The magnetization curve of the spin-(½, 1) Heisenberg two-leg ladder with single-ion anisotropy

Each cell n ∈ ℤ has spins aₙ and bₙ of lengths ½ and 1 (ħ = 1), and

H = H₀ − h Sᶻ_total, with H₀ = Σₙ [aₙ·aₙ₊₁ + bₙ·bₙ₊₁ + aₙ·bₙ + (bᶻₙ)²].

Bound M, the ground state's Sᶻ per cell, for h ≥ 0.

Bounds on energies, M and h are rounded outwards (lower ones down, upper ones up). Widths come from the printed bounds.

Let e(h) be the ground-state energy per cell. At h = 3.5, the translates of

K = a₂·a₃ + 0.5 b₁·b₂ + 0.5 b₂·b₃ + 0.9 a₂·b₂ + 0.1 a₃·b₃ + 0.9 (bᶻ₂)² + 0.1 (bᶻ₃)² − 2.4 aᶻ₂ − 1.1 aᶻ₃ − 0.5 bᶻ₁ − 2.2 bᶻ₂ − 0.8 bᶻ₃

add up to H. The lowest sectors of K begin at −2.782 for total Sᶻ = 0 (26 states), −3.191 for 1 (22), −3.423 for 2 (13) and −3.406 for 3 (5). So e(3.5) ≥ −3.423.

Below, L ≤ e comes in the same way from clusters of up to nine spins, with optimized weights. These are separate certificates, which are not printed, and L(3.5) = −3.324 improves on the bound from K. A matrix-product state with ⟨H₀⟩ ≤ ε and magnetization m (both rounded safely) gives e ≤ U = ε − hm, rounded up. Reversing all spins shows that M ≥ 0 for h > 0. A ground state at h is a trial state at h′, so (h′ − h)M ≤ U(h) − L(h′), and the best h′ on each side gives the last column. A cluster certificate proves M = 1.5 for h > 5.687.

h | ε | m | U | L | proved M
0 | −1.7688 | 0 | −1.7688 | −1.838 | within ±0.19
0.5 | −1.7406 | 0.112 | −1.7966 | −1.862 | 0 to 0.30
1 | −1.6509 | 0.2311 | −1.882 | −1.95 | 0.04 to 0.42
1.5 | −1.4928 | 0.3574 | −2.0289 | −2.089 | 0.16 to 0.54
2 | −1.2638 | 0.4883 | −2.2404 | −2.298 | 0.30 to 0.67
2.5 | −0.9653 | 0.6205 | −2.5165 | −2.571 | 0.43 to 0.79
3 | −0.5842 | 0.7591 | −2.8615 | −2.907 | 0.58 to 0.93
3.5 | −0.15 | 0.8928 | −3.2748 | −3.324 | 0.73 to 1.04
4 | 0.3035 | 1.0139 | −3.7521 | −3.79 | 0.85 to 1.15
4.5 | 0.7597 | 1.1214 | −4.2866 | −4.328 | 0.99 to 1.23
5 | 1.2569 | 1.226 | −4.8731 | −4.897 | 1.09 to 1.33
5.5 | 1.9698 | 1.3612 | −5.5168 | −5.538 | 1.23 to 1.47
6 | 2.75 | 1.5 | −6.25 | −6.25 | 1.5

The trial magnetization rises at every step of this grid until it saturates.

At h = 3, the rows 2.5 and 3.5 give (−2.571 + 2.8615)/0.5 ≤ M ≤ (−2.8615 + 3.324)/0.5. That interval depends on the cluster (a run of sites in the order a₁, b₁, a₂, …) as follows. The row b₁…b₃ beats the −3.423 of K on the same cluster, because K has simple weights in place of the optimal ones.

best of up to three clusters of each length, by the sum of both L | L(2.5) | L(3.5) | M(3) | width, as a part of saturation | time
a₁…b₂ | −2.93 | −3.594 | 0 to 1.47 | 98% | 0.06 s
b₁…b₃ | −2.673 | −3.409 | 0.37 to 1.10 | 49% | 0.1 s
a₁…b₃ | −2.643 | −3.4 | 0.43 to 1.08 | 43% | 0.2 s
b₁…b₄ | −2.6 | −3.341 | 0.52 to 0.96 | 29% | 1 s
a₁…b₄ | −2.584 | −3.333 | 0.55 to 0.95 | 27% | 1 s
first table (up to 9 spins) | −2.571 | −3.324 | 0.58 to 0.93 | 23% | 8 s

The rounded table can't prove an exactly flat plateau, but it limits how wide one can be. A state of magnetization M has ⟨H₀⟩ ≥ L + hM for every row of the first table. To be a ground state it must lie at or below every trial energy, which is possible only between the fields listed here for chosen values of M.

M | ⟨H₀⟩ ≥ | lowest h | highest h
0 | −1.838 | 0 | (−1.6509 + 1.838)/0.2311 ≤ 0.81
1/2 | −1.298 | (−1.298 + 1.4928)/(0.5 − 0.3574) ≥ 1.36 | (−0.5842 + 1.298)/(0.7591 − 0.5) ≤ 2.76
1 | 0.21 | (0.21 + 0.15)/(1 − 0.8928) ≥ 3.35 | (0.7597 − 0.21)/(1.1214 − 1) ≤ 4.53